Borromean windows of AABB and its parts, in soft-core wells

Particles move in the three-dimensional continuum at zero total momentum, with H = Σkᵢpᵢ² + gΣxᵢⱼ v(rᵢⱼ), p = −i∇ and v(r) = 2 exp(−(r/0.5)²) − exp(−r²). Here k = ħ²/2m is 1 for A and 1/3 for B, and x is 1.2 for AA, 1 for AB and 0 for BB. Like particles are bosons. For AAB, ABB and AABB, numbered as written, bound the critical g above which H has negative spectrum. Which can be bound while none of their parts is?

Bounds are rounded outwards (lower ones down, upper ones up), which can only narrow a proved window. The table's ratios come from the printed bounds, and are also rounded outwards.

Counting nodes at zero energy shows that p² + gv first binds at g₀ ∈ [4.1876, 4.1877]. So a pair binds at g₀(kᵢ + kⱼ)/x, which is in [6.979, 6.980] for AA and [5.583, 5.584] for AB.
If the kinetic energy T is at least Σaᵢⱼpᵢⱼ², with each pᵢⱼ conjugate to rᵢⱼ, then H ≥ 0 for g ≤ g₀ min(a/x). The naive shares (kᵢ + kⱼ)/(number of bodies − 1) drop each pair's overall motion, and Hall and Post's (kᵢ + kⱼ)(mᵢ + mⱼ)/Σm do not. Better still, take a simplex with squared edges Dᵢⱼ, put (Dⱼₗ − Dᵢₗ)/2Dᵢⱼ of each spectator's pₗ into pᵢⱼ, match T whenever pᵢ = −pⱼ and the rest vanish, and tune D until a is nearly proportional to x. Shares and their equations are exact rationals, used unrounded, and decimals of a/x are rounded down. In the other direction, a trial state has negative energy above g = ⟨T⟩/⟨−Σxv⟩.

AAB. For AA and AB, the naive a/x = (5/6, 2/3) gives 2.791, and Hall and Post's (2/3, 16/15) gives 2.791. Edges D₁₂ = 31 and D₁₃ = 23 give p₁₂ = (p₁ − p₂)/2 and p₁₃ = (p₁ − p₃)/2 − (4/23)p₂. Matching needs
a₁₂ + 0.9083 a₁₃ ≈ 2
(1/4) a₁₂ + 1.1063 a₁₃ ≈ 1.333
so T ≈ 1.139 p₁₂² + 0.9478 (p₁₃² + p₂₃²). Now a/x ≥ (0.9492, 0.9477), and nothing binds up to 3.968.

ABB. For AB, the naive a/x = 2/3 gives 2.791, and Hall and Post's 16/21 gives 3.190. Edges D₁₂ = 21 and D₂₃ = 23 give p₁₂ = (p₁ − p₂)/2 + (1/21)p₃ and p₂₃ = (p₂ − p₃)/2. Matching needs
1.2046 a₁₂ + (1/4) a₂₃ ≈ 1.333
0.5998 a₁₂ + a₂₃ ≈ 0.6667
so T ≈ 1.106 (p₁₂² + p₁₃²) + 0.003225 p₂₃². Now a/x ≥ 1.106, and nothing binds up to 4.631.

AABB. For AA and AB, the naive a/x = (5/9, 4/9) gives 1.861, and Hall and Post's (5/12, 2/3) gives only 1.744. Edges D₁₂ = 67, D₁₃ = 56 and D₃₄ = 52 give p₁₂ = (p₁ − p₂)/2, p₁₃ = (p₁ − p₃)/2 − (11/112)p₂ − (1/28)p₄ and p₃₄ = (p₃ − p₄)/2. Matching needs
a₁₂ + 1.4314 a₁₃ ≈ 2
(1/4) a₁₂ + 1.4523 a₁₃ + (1/4) a₃₄ ≈ 1.333
0.8622 a₁₃ + a₃₄ ≈ 0.6667
so T ≈ 0.9142 p₁₂² + 0.7585 (p₁₃² + p₁₄² + p₂₃² + p₂₄²) + 0.01264 p₃₄². Now a/x ≥ (0.7618, 0.7585), and nothing binds up to 3.176.

Sums of correlated Gaussians (their number and time in brackets) give upper bounds. The last column is the critical g relative to the g at which one of the cluster's pairs first binds, so it is at most 1.
cluster | critical g ≥ | ≤, small basis | ≤, large basis | ratio
AAB | 3.968 | 4.779 (8, 0.2 s) | 4.728 (32, 1.2 s) | [0.710, 0.847]
ABB | 4.631 | 5.300 (8, 0.09 s) | 5.258 (32, 0.7 s) | [0.829, 0.942]
AABB | 3.176 | 4.014 (10, 0.3 s) | 3.995 (48, 6.7 s) | [0.568, 0.716]
AAB is bound with no bound part for 4.728 < g ≤ 5.583. ABB is bound with no bound part for 5.258 < g ≤ 5.583. AABB has negative spectrum before any pair does, but AAB is only excluded up to 3.968, so which of them binds first is undecided.